Closed-walk bounds for the Kitaev model on a 2/5-depleted square lattice, K = (1, 1, 1, 1)

Spins 1/2, with their three Pauli matrices Γ, sit on an infinite square lattice with 2/5 of its sites removed. Its 2D cell has six sites (A1, A2, B, C1, C2, D), and C2(0,−1) is C2 shifted by (0,−1) cells. Each cell's seven bonds form four symmetry classes:
class 1, K₁ = 1: A1–B, A2–B (making three-site paths)
class 2, K₂ = 1: C1–C2(0,−1) (making dimers)
class 3, K₃ = 1: A1–C1, A2–C2 (making dimers)
class 4, K₄ = 1: A1–D(−1,0), A2–D (making three-site paths)
A site uses a different Γ for each of its bonds in H = Σ K ΓᵢΓⱼ. Bound the ground-state energy per site, e, without assuming a flux sector.

Bounds are rounded outwards (lower ones down, upper ones up). Gaps come from the printed bounds.

Kitaev's mapping turns H into free Majorana fermions with conserved bond signs uᵢⱼ = −uⱼᵢ = ±1. For the best signs, e = −⟨|ε|⟩/2, averaged over the eigenvalues ε of Mᵢⱼ = iKuᵢⱼ. Row sums show |ε| ≤ 3. The moments μₙ = ⟨εⁿ⟩ count closed walks, and odd loops cancel against their reverses. Let w₁ be the mean product of iu around these loops, from −1 (π flux) to 1:
w₁: A1–B–A2–D–A1(1,0)–C1(1,0)–C2(1,−1)–A2(1,−1)–B(1,−1)–A1(1,−1)–D(0,−1)–A2(0,−1)–C2(0,−1)–C1, one 14-site loop a cell
With ΣK² = 3 at A1, 2 at B, 2 at C1 and 2 at D,
  μ₂ = 7/3
  μ₄ = 9
  μ₆ = 118/3
  μ₈ = 547/3
  μ₁₀ = 2627/3
  μ₁₂ = 4306
  μ₁₄ = 64603/3 + (14/3)w₁
  μ₁₆ = 327187/3 + (320/3)w₁
  μ₁₈ = 1673434/3 + 1452w₁

Cauchy–Schwarz gives e ≥ −√μ₂/2 ≥ −0.7638. An even polynomial that touches t = |ε| from above at 1 and 2 uses more:
  44 + 75t² − 12t⁴ + t⁶ − 108t = (t − 1)²(t − 2)²(11 + 6t + t²) ≥ 0.
Averaging gives 108⟨|ε|⟩ ≤ 451/3 for any flux. So e ≥ −451/648 > −0.6960.

For a trial sector, take u = 1 along each bond as listed, but −1 on A2–D, repeated in every cell. Then w₁ = 1, and this sector has μ₄ = 9 and μ₆ = 118/3. Hölder's inequality gives e ≤ −√(μ₂³/μ₄)/2 ≤ −0.5940, and polynomials under |ε| of degree 8, 12, 16, 20 and 60 give −0.6390, −0.6540, −0.6631, −0.6663 and −0.6707. An uncertified band sum is −0.6714.

Any even polynomial above |ε| on [0, 3] bounds e from below once every loop is given its worst flux. A linear program picks one of each degree, and Sturm's theorem checks it. The last two columns describe the uncertified optimum.
degree | loop types | e ≥ | relative gap to −0.6707 | touches at t | w₁
2 | 0 | −0.7638 | 14% | 1.5 | –
4 | 0 | −0.7323 | 9.2% | 1.3, 3.0 | –
6 | 0 | −0.6932 | 3.4% | 0.8, 2.1 | –
8 | 0 | −0.6890 | 2.7% | 0.8, 2.1, 3.0 | –
10 | 0 | −0.6800 | 1.4% | 0.6, 1.6, 2.2 | –
12 | 0 | −0.6789 | 1.2% | 0.5, 1.6, 2.2, 3.0 | –
14 | 1 | −0.6767 | 0.89% | 0.5, 1.4, 2.0, 2.3 | 1
16 | 1 | −0.6764 | 0.85% | 0.5, 1.3, 1.9, 2.3, 3.0 | 1
18 | 1 | −0.6752 | 0.67% | 0.4, 1.0, 1.6, 2.1, 2.3 | 1
20 | 1 | −0.6750 | 0.64% | 0.4, 1.0, 1.6, 2.1, 2.3, 3.0 | 1

The best lower bound is the table's entry for degree 20, from a separate polynomial that isn't printed. So −0.6750 ≤ e ≤ −0.6707. The 0.0043 between the bounds is too wide for this energy argument to fix the sign of w₁.